Completing the square for He₅H¹⁰⁺ as a pentagonal pyramid

Nuclei 1–5 (charge 2) are at height z = 0, 0.51 from the z axis, at azimuths 0°, 72°, …, 288°; nucleus 6 (charge 1) is at (0,0,0.36). They are held fixed. An electron in ℝ³, at distances r₁, …, r₆ from them, has H = −½Δ − 2/r₁ − … − 2/r₅ − 1/r₆ in atomic units. We bound its ground energy E from below by an inequality that holds point by point.

Bounds are rounded outwards (lower ones down, upper ones up), and the proved floor on W also leaves a small margin. Gaps, and the percentages of them closed, come from the printed numbers.

For any real vector field F, ‖∇ψ + Fψ‖² ≥ 0 shows that E is at least the infimum of W = V + ½div F − ½|F|², V being H's potential. With unit vectors uᵢ pointing away from the nuclei, div uᵢ = 2/rᵢ. So F = 2u₁ + 2u₂ + 2u₃ + 2u₄ + 2u₅ + u₆ cancels V exactly, but reaches |F| = 11 far away and proves only E ≥ −60.5.

The point group C₅v makes the sites within {1–5} equivalent. The distances are
site | to 1 | to 2 | to 3 | to 4 | to 5 | to 6
1 | 0 | 0.5995 | 0.970 | 0.970 | 0.5995 | 0.624
6 | 0.624 | 0.624 | 0.624 | 0.624 | 0.624 | 0

Keep those cusps but let F = Σ fᵢuᵢ weaken with tᵢ = rᵢ/(rᵢ + 0.6). Then V + ½div F = Σ [(fᵢ − Zᵢ)/rᵢ + ½uᵢ·∇fᵢ], Zᵢ being the charges. Tuning the coefficients, and then searching among round ones nearby, gives
f₁ = 2 − 3.3t₁ − 6.5t₁² + 4.6t₁(t₂+t₅) − 0.7t₁(t₃+t₄) + 0.9t₁t₆,
f₆ = 1 − 2.4t₆ − 2.3t₆² + t₆(t₁+t₂+t₃+t₄+t₅),
and the others by symmetry. Far away every t is 1, so Σ fᵢ = 5×0.9 + 1.3 = 5.8 and W = −16.82. At some nearer points, in floating point, with W from the two rounded columns before it:
point | all tᵢ | all fᵢ | V + ½div F | ½F² | W
centroid | 0.46 0.46 0.46 0.46 0.46 0.33 | 0.89 0.89 0.89 0.89 0.89 0.71 | −16.758 | 0.018 | −16.776
midway 1–2 | 0.33 0.33 0.56 0.61 0.56 0.48 | 1.41 1.41 0.46 0.69 0.46 0.47 | −14.553 | 1.551 | −16.104
midway 1–6 | 0.34 0.47 0.56 0.56 0.47 0.34 | 1.42 0.78 0.63 0.63 0.78 0.73 | −15.437 | 1.106 | −16.543
midway 1–3 | 0.45 0.37 0.45 0.52 0.52 0.40 | 0.91 1.27 0.91 0.74 0.74 0.60 | −16.385 | 0.187 | −16.572
0.6 beyond 1, seen from the centroid | 0.50 0.64 0.72 0.72 0.64 0.66 | 1.46 0.59 0.61 0.61 0.59 0.53 | −5.928 | 8.945 | −14.873
At a nucleus W stays finite, but can depend on the direction of approach: −14.17 ± 1.33 at 1 and −15.96 ± 0.79 at 6. The lowest value that a search finds is −16.878, at the distances 0.66, 0.66, 0.66, 0.66, 0.66, 0.059 from the nuclei. Points prove nothing between them, so interval arithmetic covers space, up to symmetry, with about 50000 boxes, and proves W ≥ −16.89 in all of them and beyond. Hence E ≥ −16.89.

W is concave in the coefficients, so tuning them is a convex problem. The proved floors below come from unrounded coefficients, tuned with a penalty on their size and a margin far away to spare boxes; the last column is the optimum without those, on sample points and uncertified. If ten million boxes give no proof, the penalty is raised, and the table counts only the last try. Gaps are measured from the top of −16.3164 ≤ E ≤ −16.3128, which 18 Sturmian shells give in 5.2 s.
terms in fᵢ | coefficients | E ≥ | gap/(−E) | boxes | time | optimum
tᵢ | 2 | −24.1 | 48% | 1000 | 1.1 s | −24.0
up to tᵢ² | 4 | −22.4 | 37% | 3000 | 0.5 s | −22.1
up to tᵢ⁴ | 8 | −18.4 | 13% | 20000 | 0.8 s | −18.3
up to tᵢ², tᵢtⱼ | 8 | −16.85 | 3.3% | 100000 | 2.5 s | −16.80
up to tᵢ³, tᵢtⱼ | 10 | −16.46 | 0.90% | 1000000 | 8.9 s | −16.45
up to tᵢ⁴, tᵢtⱼ, tᵢ²tⱼ, tᵢtⱼ² | 20 | −16.39 | 0.47% | 3000000 | 23 s | −16.387

From the optimum −22.1, two more powers of tᵢ close 66% of the gap, and the products tᵢtⱼ instead close 92%. In the second row, 75% of the optimum's Lagrange multipliers sit within 0.03 of {1–5}, where W swings over −16.77 ± 5.30 with the direction. With the products that swing is ± 1.38. Leaving out one product and its symmetric partners lowers the optimum −16.80 to −17.30 for t₁t₆ (0.624 apart), −17.13 for t₁t₂ (0.5995 apart) and −16.91 for t₁t₃ (0.970 apart).